Delsarte–Yudin bounds for 80 particles on the sphere S⁶ with the Coulomb repulsion 1/r

N = 80 classical particles lie on the unit sphere in ℝ⁷, and r is the chord between two. The energy E sums 1/r over all 3160 pairs, and E₀ is its minimum.

Bounds are rounded outwards (lower ones down, upper ones up). Gaps come from the printed bounds, and shares of the gap are rounded so that they add up.

With t = x·y = 1 − r²/2, a pair has f(t) = 1/(2 − 2t)^(1/2). The zonal polynomials of S⁶ are P₁ = t, P₂ = (7t² − 1)/6, P₃ = (3t³ − t)/2, P₄ = (33t⁴ − 18t² + 1)/16, P₅ = (143t⁵ − 110t³ + 15t)/48, P₆ = (143t⁶ − 143t⁴ + 33t² − 1)/32, … By the addition theorem, each structure factor S_k = 1 + (1/40) Σ_pairs P_k(t) is a sum of squares. For h = Σ c_k P_k,
E = 3200 c₀ − 40 h(1) + Σ_pairs (f − h) + 40 Σ_(k≥1) c_k S_k,
so E₀ ≥ 3200 c₀ − 40 h(1) if h ≤ f and c₁, c₂, … ≥ 0.

Where should h touch f? The uniform moments are ⟨t^j⟩ = 0, 1/7, 0, 1/21, 0, 5/231, … If S₁ to S_m vanished, a particle's 79 partners would have Σ t^j = 80⟨t^j⟩ − 1 = −1, 73/7, −1, 59/21, −1, 169/231, … up to j = m. Rule m, the Gauss or Radau quadrature for these sums, puts w partners at each root t of a polynomial. As f's derivatives are nonnegative, its Hermite interpolant there is an h ≤ f. Each has c_k ≥ 0, and proves E₀ ≥ 40 Σ w f. The last column is the rule's own 1 + Σ w P_(m+1)(t), which no real configuration can make negative. All entries are calculated from the unrounded t and w.
m | polynomial | t (w) | f(t) | lower bound | S_(m+1)
1 | 79t + 1 | −0.013 (79) | 0.7027 | 2220 | −12
2 | (t + 1)(91t − 11) | −1 (9.41), 0.121 (69.59) | 0.5000, 0.7542 | 2287.4 | −12
3 | 84t² + 7t − 11 | −0.406 (36.35), 0.323 (42.65) | 0.5964, 0.8591 | 2332.73 | −2.8
4 | (t + 1)(99t² − 8t − 11) | −1 (1.79), −0.295 (42.08), 0.376 (35.13) | 0.5000, 0.6213, 0.8953 | 2339.61 | −1.8
5 | 135t³ + 63t² − 31t − 7 | −0.690 (8.49), −0.184 (40.38), 0.408 (30.14) | 0.5439, 0.6498, 0.9189 | 2341.876 | 1.5
At m = 6, the rule has a root outside (−1, 1). Rule 5 has S₇ = 2.9, S₈ = 0.49, S₉ = −0.28, S₁₀ = 1.3, S₁₁ = 1.4.

For an explicit h of degree 5, round the nodes to −0.7, −0.7, −0.2, −0.2, 0.4, 0.4 (doubled where h is tangent). Calculated unrounded and shown to 6 decimals, f's divided differences are
order 0: 0.542326, 0.542326, 0.645497, 0.645497, 0.912871, 0.912871
order 1: 0.159508, 0.206342, 0.268957, 0.445623, 0.760726
order 2: 0.093669, 0.12523, 0.294443, 0.525172
order 3: 0.063122, 0.15383, 0.384548
order 4: 0.082461, 0.209744
order 5: 0.115711
h = 0.542326 + 0.159508(t + 0.7) + 0.093669(t + 0.7)² + 0.063122(t + 0.7)²(t + 0.2) + 0.082461(t + 0.7)²(t + 0.2)² + 0.115711(t + 0.7)²(t + 0.2)²(t − 0.4)
= 0.706774 + 0.350633t + 0.263257t² + 0.254366t³ + 0.244457t⁴ + 0.115711t⁵
= 0.756023 + 0.452953 P₁ + 0.33994 P₂ + 0.228916 P₃ + 0.118525 P₄ + 0.03884 P₅.
Here f − h = (t + 0.7)²(t + 0.2)²(t − 0.4)² f⁽⁶⁾(ξ)/720 ≥ 0, h(1) = 1.9352 and E₀ ≥ 2341.86.

Rule 5 violates S₉ ≥ 0. Linear programs go further, with h ≤ f proved in interval arithmetic.
degree | k > 5 held at S_k ≈ 0 | nearest shells t (w) with w ≥ 0.01, uncertified | lower bound | next S_k ≤ −0.002 (k ≤ 20) | seconds
9 | 9 | −0.36 (9.03), −0.15 (33.46), 0.41 (29.65) | 2341.956 | – | 0.07

The best of 1000 numerical descents has, numerically, 17 kinds of site, with t from −1 to 0.651. Its verified energy gives 2341.956 ≤ E₀ ≤ 2342.591. Random positions average 2407.62, so the correlation energy (the amount that the upper bound saves) is 65.03. Relative to the correlation energy, the gap is 189% at degree 1, 85% at 2, 15% at 3, 4.6% at 4, 1.1% at 5 and 0.98% at 9.

Of the remaining gap of 0.635, Σ (f − h) supplies 50.3% (all shares are uncertified, and from unrounded values). Here the trial's pairs are assigned to the relaxed optimum's nearest shell in t:
r | partners, relaxed | partners, trial | share of gap
1.086 | 29.7 | 29.58 | 29.7%
1.516 | 33.5 | 32.2 | 1.7%
1.649 | 9.03 | 11.3 | 0.2%
1.852 | 6.86 | 5.93 | 18.7%
The S_k supply 49.7%. Forbidding P_k at degree 9 adds the last column to the relative gap. A 0 means zero within the solvers' tolerance.
k | c_k | relaxed S_k | trial S_k | share of gap | loss
1 | 0.455 | 0 | 2.6×10⁻⁸ | under 0.1% | 802%
2 | 0.344 | 0 | 0.00030 | 0.6% | 171%
3 | 0.236 | 0 | 0.0019 | 2.9% | 72%
4 | 0.126 | 0 | 0.046 | 36.5% | 13%
5 | 0.0459 | 0 | 0.013 | 3.8% | 3.2%
6 | 0 | 1.6 | 1.8 | 0% | 0
7 | 0 | 2.7 | 2.2 | 0% | 0
8 | 0 | 0.52 | 0.79 | 0% | 0
9 | 0.00767 | 0 | 0.12 | 5.9% | 0.12%

No slack term can exceed the gap, so a ground state has every r ≥ 0.42 (by interval bounds on the last f − h; the trial's least is 0.835) and S₁ ≤ 0.635/(40c₁) ≤ 0.035, or |Σx| ≤ 1.7.